Slicing a valley into transverse oscillators

(a) A particle in two dimensions has H = −∇² + V with V = x⁴ − 2x² + (y − x²/4)² (ħ²/2m = 1). E₀ is its lowest energy. Bound E₀ from below by solving for y at fixed x, and from above by a trial state.
(b) As in (a), with V = 2x⁴ − 2x² + (y − x²/4)².
(c) As in (a), with V = 3x⁴ − 2x² + (y − x²/4)².

Bounds are rounded outwards (lower ones down, upper ones up). Gaps and percentages come from the rounded numbers as printed.

(a) At fixed x the y oscillator has energy at least 1. So E₀ is at least the lowest level of a particle on the line, for which now V = x⁴ − 2x² + 1. Its ground state is even, so work on x > 0. For real W(x), integrating ‖ψ′ + Wψ‖² by parts gives H = A†A + U, with A = d/dx + W and U = V + W′ − W² (W(0) = 0 leaves no boundary term). As A†A ≥ 0, E₀ ≥ inf U, and a number lies under U if the difference can be written with no negative term.

With W = ax², U = (1 − a²)x⁴ − 2x² + 2ax + 1, and inf U is largest near a = 0.677. For W = 2x²/3,
  W′ = 4x/3 and W² = 4x⁴/9
  U = 5x⁴/9 − 2x² + 4x/3 + 1
  U − 21/25 = 5x⁴/9 − 2x² + 4x/3 + 4/25 = x(x − 9/8)²(5x/9 + 5/4) + (7/64)(x − 6/5)² + 53x/3840 + 1/400 ≥ 0
so E₀ ≥ 21/25 = 0.84.

Upper bound, in the plane. Under ψ², let x and y − κx²/4 be independent Gaussians with variances α and β, and means 0. The Gaussian has ⟨H⟩ = 1/(4α) + 1/(4β) + ακ²/(16β) + 3α² − 2α + β + 3α²(1 − κ)²/16, and α = 1/2, β = 1/2 and κ = 1/2 give E₀ ≤ 1/2 + 1/2 + 1/64 − 1/4 + 1/2 + 3/256 = 327/256 < 1.28.

So 0.84 ≤ E₀ ≤ 1.28, a gap of 20% of the zero-point energy (2.16). Numerically (uncertified) E₀ ≈ 1.159. On the same scale the lower bound misses it by 15%, and the upper by 5.6%. The problem on the line has its level near 1.138, so slicing causes 6.6% of the best lower bound's miss.

(b) At fixed x the y oscillator has energy at least 1. So E₀ is at least the lowest level of a particle on the line, for which now V = 2x⁴ − 2x² + 1.

With W = ax², U = (2 − a²)x⁴ − 2x² + 2ax + 1, and inf U is largest near a = 1.36. For W = x²,
  W′ = 2x and W² = x⁴
  U = x⁴ − 2x² + 2x + 1
  U − 1 = x⁴ − 2x² + 2x = x(x − 1)²(x + 2) + x² ≥ 0
so E₀ ≥ 1.

With W = bx² + ax, U = (2 − b²)x⁴ − 2abx³ − (a² + 2)x² + 2bx + a + 1, and inf U is largest near a = 0.461 and b = 0.781. For W = 13x²/16 + 7x/16,
  W′ = 13x/8 + 7/16 and W² = 169x⁴/256 + 91x³/128 + 49x²/256
  U = 343x⁴/256 − 91x³/128 − 561x²/256 + 13x/8 + 23/16
  U − 23/16 = 343x⁴/256 − 91x³/128 − 561x²/256 + 13x/8 = x(x − 1)²(343x/256 + 31/32) + x(x − 51/64)² + 87x/4096 ≥ 0
so E₀ ≥ 23/16 > 1.43.

Upper bound, in the plane. The Gaussian has ⟨H⟩ = 1/(4α) + 1/(4β) + ακ²/(16β) + 6α² − 2α + β + 3α²(1 − κ)²/16, and α = 1/3, β = 1/2 and κ = 1/3 give E₀ ≤ 3/4 + 1/2 + 1/216 + 1/2 + 1/108 = 127/72 < 1.77.

So 1.43 ≤ E₀ ≤ 1.77, a gap of 16% of the zero-point energy (2.19). Numerically (uncertified) E₀ ≈ 1.687. On the same scale the lower bounds 1.00 and 1.43 miss it by 31% and 12%, and the upper by 3.8%. The problem on the line has its level near 1.676, so slicing causes 4.3% of the best lower bound's miss.

(c) At fixed x the y oscillator has energy at least 1. So E₀ is at least the lowest level of a particle on the line, for which now V = 3x⁴ − 2x² + 1.

With W = ax, U = 3x⁴ − (a² + 2)x² + a + 1, and inf U is largest near a = 0.999. For W = x,
  W′ = 1 and W² = x²
  U = 3x⁴ − 3x² + 2
  U − 5/4 = 3x⁴ − 3x² + 3/4 = 3(x² − 1/2)² ≥ 0
so E₀ ≥ 5/4 = 1.25.

With W = bx² + ax, U = (3 − b²)x⁴ − 2abx³ − (a² + 2)x² + 2bx + a + 1, and inf U is largest near a = 0.749 and b = 0.853. For W = 5x²/6 + 3x/4,
  W′ = 5x/3 + 3/4 and W² = 25x⁴/36 + 5x³/4 + 9x²/16
  U = 83x⁴/36 − 5x³/4 − 41x²/16 + 5x/3 + 7/4
  U − 1487/864 = (x − 5/6)²(83x²/36 + 70x/27 + 1/324) + (25/162)(x − 5/12)² ≥ 0
so E₀ ≥ 1487/864 > 1.72.

Upper bound, in the plane. The Gaussian has ⟨H⟩ = 1/(4α) + 1/(4β) + ακ²/(16β) + 9α² − 2α + β + 3α²(1 − κ)²/16, and α = 3/10, β = 1/2 and κ = 3/10 give E₀ ≤ 5/6 + 1/2 + 27/8000 + 21/100 + 1/2 + 1323/160000 < 2.06.

So 1.72 ≤ E₀ ≤ 2.06, a gap of 15% of the zero-point energy (2.31). Numerically (uncertified) E₀ ≈ 1.981. On the same scale the lower bounds 1.25 and 1.72 miss it by 32% and 11%, and the upper by 3.4%. The problem on the line has its level near 1.973, so slicing causes 3.1% of the best lower bound's miss.